Seven neutrons in the 0i13/2 shell with an attraction in J = 2 pairs alone: bounds on the lowest I = 5/2 level

Seven neutrons occupy one j = 13/2 orbit, a finite basis of 14 states. In MeV,
H = −n₂,
where n_J counts the pairs of angular momentum J = 0, 2, …, 12. The lowest level thus has as many J = 2 pairs as its quantum numbers permit. Bound E, the lowest of the seven levels with total spin I = 5/2.

Bounds are rounded outwards (lower ones down, upper ones up), and the certificate's collected terms down. Gaps and percentages come from the printed numbers.

⟨H⟩ depends only on the mean n_J ≥ 0, so minimizing it under any conditions that every state obeys bounds E from below. There are 7·6/2 = 21 pairs, so E ≥ 21·(−1) = −21. Written as a sum over pairs, I² fixes X = 6 n₂ + 20 n₄ + 42 n₆ + 72 n₈ + 110 n₁₀ + 156 n₁₂ at I(I + 1) + 7·5·j(j + 1) = 35/4 + 6825/4 = 1715. These sum rules give −10.41, at n₂ ≈ 10.41 and n₁₂ ≈ 10.59.

The square of the rank-k multipole operator (k = 2, …, 13) can't be negative. Recoupled into pairs, it is G_k = 7 + 2 Σ R_k(J) n_J ≥ 0, with R_k(J) = −14{13/2 13/2 J; 13/2 13/2 k} (a 6j symbol). With v particles unpaired (the seniority), the quasi-spin Casimir gives n₀ = (7 − v)(9 − v)/28. The levels divide into 1 with v = 3, 4 with v = 5 and 2 with v = 7, so n₀ ≤ 6/7.

Of these 13 inequalities the minimum violates five. Each step imposes the violated one that raises the bound most. Only the closest runners-up are named, and bounds come from the unrounded minima.
1. G₁₃ ≈ 7 − 2 n₀ − 1.3 n₂ − 0.4673 n₄ − 0.0885 n₆ − 0.008 n₈ − 0.0003 n₁₀ − 3×10⁻⁶ n₁₂ is −6.53 there. Imposing G₁₃ ≥ 0 gives E ≥ −5.38, at n₂ ≈ 5.375, n₈ ≈ 0.9461 and n₁₀ ≈ 14.678. In its place, G₃ (which was −14) would give −5.85, G₅ (which was −5.9) would give −9.06 and G₁₀ (which was −3.1) would give −9.35.
2. G₁₀ = 7 + (50388 n₀ − 24225 n₂ + 14877 n₄ − 2910 n₆ − 17610 n₈ − 3607 n₁₀ − 117 n₁₂)/25194 is −0.93 there. Imposing G₁₀ ≥ 0 gives E ≥ −5.25, at n₂ ≈ 5.25, n₆ ≈ 1.94, n₁₀ ≈ 12.01 and n₁₂ ≈ 1.80. In its place, G₃ (which was −5.8) would give −5.34, G₈ (which was −7.4) would give −5.35 and G₇ (which was −0.15) would give −5.38.
3. G₃ = 7 − (48620 n₀ + 31603 n₂ + 2105 n₄ − 19994 n₆ − 16654 n₈ + 10725 n₁₀ + 17303 n₁₂)/24310 is −4.81 there. Imposing G₃ ≥ 0 gives E ≥ −5.03, at n₂ ≈ 5.02, n₆ ≈ 5.11, n₈ ≈ 1.93, n₁₀ ≈ 1.37 and n₁₂ ≈ 7.57. In its place, G₈ (which was −6.1) would give −5.06.
4. G₅ = 7 − (184756 n₀ + 39083 n₂ − 81415 n₄ − 2886 n₆ + 64614 n₈ − 60159 n₁₀ + 73931 n₁₂)/92378 is −1.48 there. Imposing G₅ ≥ 0 gives E ≥ −4.87, at n₂ ≈ 4.862, n₆ ≈ 4.805, n₈ ≈ 1.954, n₁₀ ≈ 2.604 and n₁₂ ≈ 6.775.
Now all 13 hold, and G₁₃ is no longer tight. For a certificate, subtract the conditions with rounded multipliers, collect terms, and give all 21 pairs the lowest coefficient:
H ≥ H − 0.05465 G₁₀ − 0.3364 G₃ − 0.1096 G₅ − 0.005274 (X − 1715)
≥ 5.5403 + 0.7827 n₀ − 0.4955 n₂ − 0.2053 n₄ − 0.4953 n₆ − 0.4954 n₈ − 0.4953 n₁₀ − 0.4954 n₁₂
≥ 5.5403 − 21·0.4955 ≥ −4.87.
Leaving out one group at a time, the linear program falls to −9.22 without the odd-rank G_k and to −5.05 without the even-rank G_k, and can spare seniority.

Trial states in this sector bound E from above. The one of seniority 3, with n_J ≈ 0.86, 1.06, 2.31, 2.90, 5.05, 4.33, 4.49, gives E ≤ −1.05. One of greatest G₂, with n_J ≈ 0.29, 2.00, 2.57, 4.23, 2.63, 3.58, 5.71, gives E ≤ −2.00. The best I = 5/2 vector in 162 determinants (60 ms), with n_J ≈ 0.29, 2.38, 2.01, 2.02, 4.90, 5.32, 4.09, gives E ≤ −2.37. The best vector's excess of 2.50 MeV over −4.87 comes from the certificate's terms (multiplier times value in the unrounded state), led by 0.3364·2.92 for G₃ (39%), 0.2902·2.01 for n₄ (23%), 0.1096·4.02 for G₅ (18%), 1.2782·0.286 for n₀ (15%) and 0.05465·2.03 for G₁₀ (4%). The other 1% is rounding and smaller terms.

For O of the form a†a†a† (T1) or a†a†a (T2), the three-body terms of O†O + OO† ≥ 0 cancel, which leaves 34 matrix conditions on the n_J, of size ≤ 7. Step 4 violates 24, above all T2 at rank 7/2. That one implies −60 n₀ − 73 n₂ + 180 n₄ + 44 n₆ − 50 n₈ + 71 n₁₀ − 48 n₁₂ ≥ 0, where step 4 has −382, and this cut alone gives −4.22. With all 34, a minimum (uncertified) has n_J ≈ 0.03, 3.48, 1.93, 3.47, 2.76, 3.14, 6.19.
conditions | E ≥ | gap | time
sum rules | −10.41 | 659% | <1 ms
linear program | −4.87 | 205% | 2 ms
+ T1 | −4.21 | 151% | 20 ms
+ T2 | −3.48 | 91% | 60 ms
Gaps to the upper bound are shares of the 1.22 MeV of binding below −1.15, the mean energy of all states. So −3.48 ≤ E ≤ −2.37 MeV, with the lower bound from the T2 row, whose own certificate isn't printed.

Nearby spins have these numbers of levels, two lower bounds and upper bound.
I | levels | linear program | + T1, T2 | E ≤
1/2 | 3 | −4.91 | −3.50 | −2.28
3/2 | 4 | −4.89 | −3.50 | −2.57
5/2 | 7 | −4.87 | −3.48 | −2.37
7/2 | 9 | −4.83 | −3.46 | −3.11
9/2 | 10 | −4.78 | −3.44 | −3.02
11/2 | 11 | −4.72 | −3.40 | −2.41
13/2 | 13 | −4.66 | −3.36 | −2.81
15/2 | 12 | −4.58 | −3.31 | −2.38
The ground state lies at or below −3.11. Run on all 24 possible spins, listed or not, the linear program leaves I ≤ 35/2 for it, the least bound among the rest being −3.01 at I = 37/2. Adding T1 and T2 leaves I ≤ 19/2, the least bound among the rest being −3.04 at I = 21/2.